Casimir bounds for a Heisenberg magnet on an open chain of five sites

Site i has spin sᵢ and spin vector Sᵢ (ħ = 1). Enclose the lowest eigenvalue E₀ of
  (a) H = 3S₁·S₂ + S₂·S₃ + S₃·S₄ + 3S₄·S₅, with all spins 1/2
  (b) H = S₁·S₂ + S₂·S₃ + S₃·S₄ + S₄·S₅, with spin 3/2 on sites 1, 3 and 5; 1 on sites 2 and 4
  (c) H = S₁·S₂ + 2S₂·S₃ + 2S₃·S₄ + S₄·S₅, with all spins 1/2

Bounds are rounded outwards (lower ones down, upper ones up). Percentages come from the rounded numbers as printed.

(a) Giving each term its own lowest eigenvalue, E₀ ≥ −6. Larger blocks can do better, and the addition of angular momenta solves some of them.

If the spins of two groups of sites add up to p ≥ q, the scalar product of their spin vectors is at least −q(p + 1). Allowing stars (a site with some of its neighbours), write H as the sum of the left sides in
  2S₁·S₂ ≥ −2·(1/2)·(3/2) = −3/2
  2S₄·S₅ ≥ −3/2
  S₂·(S₁ + S₃) ≥ −(1/2)·2 = −1
  S₄·(S₃ + S₅) ≥ −1
The shared terms add up: 2 + 1 = 3 for S₁·S₂, S₄·S₅. So E₀ ≥ −5.

For an upper bound, take −a + 4b − c, where a = (1,2)(3,4), b = (1,2)(4,5), c = (2,3)(4,5) are products of singlets (↑↓ − ↓↑)/√2, with the free spin up. Between two of them, Sᵢ·Sⱼ is −3/4 or 3/4 times the overlap if their bonds link i to j in an odd or even number of steps, and otherwise 0. So
  ⟨a|H|a⟩ = (3/4)(−3 − 1) = −3
  ⟨a|b⟩ = −1/2, ⟨a|H|b⟩ = (−3/8)(−3 − 1 − 3) = 21/8
  ⟨a|c⟩ = 1/4, ⟨a|H|c⟩ = (3/16)(−3 − 1 − 1 − 3) = −3/2
  ⟨b|H|b⟩ = (3/4)(−3 − 3) = −9/2
  ⟨b|c⟩ = −1/2, ⟨b|H|c⟩ = (−3/8)(−3 − 1 − 3) = 21/8
  ⟨c|H|c⟩ = (3/4)(−1 − 3) = −3
and ⟨H⟩ = [−3 − 8·(21/8) + 2·(−3/2) + 16·(−9/2) − 8·(21/8) − 3]/[1 − 8·(−1/2) + 2·(1/4) + 16 − 8·(−1/2) + 1] = −246/53 ≤ −4.6415.

Hence −5 ≤ E₀ ≤ −4.6415, a gap of 7.7% of the trial energy's depth below the spectrum's mean (at 0). Numerically (uncertified) E₀ ≈ −4.6430, so the lower bound has over 99% of the slack.

(b) Term by term, E₀ ≥ −10.

Allowing stars, write H as the sum of the left sides in
  S₂·(S₁ + S₃) ≥ −1·4 = −4
  S₄·(S₃ + S₅) ≥ −4
So E₀ ≥ −8.

For an upper bound, take the state with
  S₁ + S₃ + S₅ (spin 9/2) and S₂ + S₄ (spin 2) coupled to spin 5/2 up, with scalar product −11 and ⟨S₁ᶻ⟩ = ⟨S₃ᶻ⟩ = ⟨S₅ᶻ⟩ = 55/42, ⟨S₂ᶻ⟩ = ⟨S₄ᶻ⟩ = −5/7
In a group of sites at its largest spin p, Sᵢ acts as sᵢ/p times the group's spin, and an inner bond gives sᵢsⱼ. The moments follow from a rule: if spins p and q are coupled to total spin S with Sᶻ = S, the first has the mean z component [S(S+1) + p(p+1) − q(q+1)]/(2S + 2). This gives ⟨H⟩ = −11/6 − 11/6 − 11/6 − 11/6 = −22/3 ≤ −7.3333.

Hence −8 ≤ E₀ ≤ −7.3333, a gap of 9.1% of the trial energy's depth below the spectrum's mean (at 0). Numerically E₀ ≈ −7.8727, so the upper bound has 81% of the slack.

(c) Term by term, E₀ ≥ −9/2.

Allowing stars, write H as the sum of the left sides in
  S₂·(S₁ + S₃) ≥ −1
  S₃·(S₂ + S₄) ≥ −1
  S₄·(S₃ + S₅) ≥ −1
Here 1 + 1 = 2 for S₂·S₃, S₃·S₄. So E₀ ≥ −3.

For an upper bound, take 3a + 3b − c, where a = (1,2)(3,4), b = (2,3)(4,5), c = (1,4)(2,5). Between two of them, Sᵢ·Sⱼ is −3/4 or 3/4 times the overlap if their bonds link i to j in an odd or even number of steps, and otherwise 0. So
  ⟨a|H|a⟩ = (3/4)(−1 − 2) = −9/4
  ⟨a|b⟩ = 1/4, ⟨a|H|b⟩ = (3/16)(−1 − 2 − 2 − 1) = −9/8
  ⟨a|c⟩ = −1/4, ⟨a|H|c⟩ = (−3/16)(−1 − 2 − 2 − 1) = 9/8
  ⟨b|H|b⟩ = (3/4)(−2 − 1) = −9/4
  ⟨b|c⟩ = −1/4, ⟨b|H|c⟩ = (−3/16)(−1 − 2 − 2 − 1) = 9/8
  ⟨c|H|c⟩ = (3/4)(0) = 0
and ⟨H⟩ = [9·(−9/4) + 18·(−9/8) − 6·(9/8) + 9·(−9/4) − 6·(9/8)]/[9 + 18·(1/4) − 6·(−1/4) + 9 − 6·(−1/4) + 1] = −297/106 ≤ −2.8018.

Hence −3 ≤ E₀ ≤ −2.8018, a gap of 7.1% of the trial energy's depth below the spectrum's mean (at 0). Numerically E₀ ≈ −2.8028, so the lower bound has over 99% of the slack.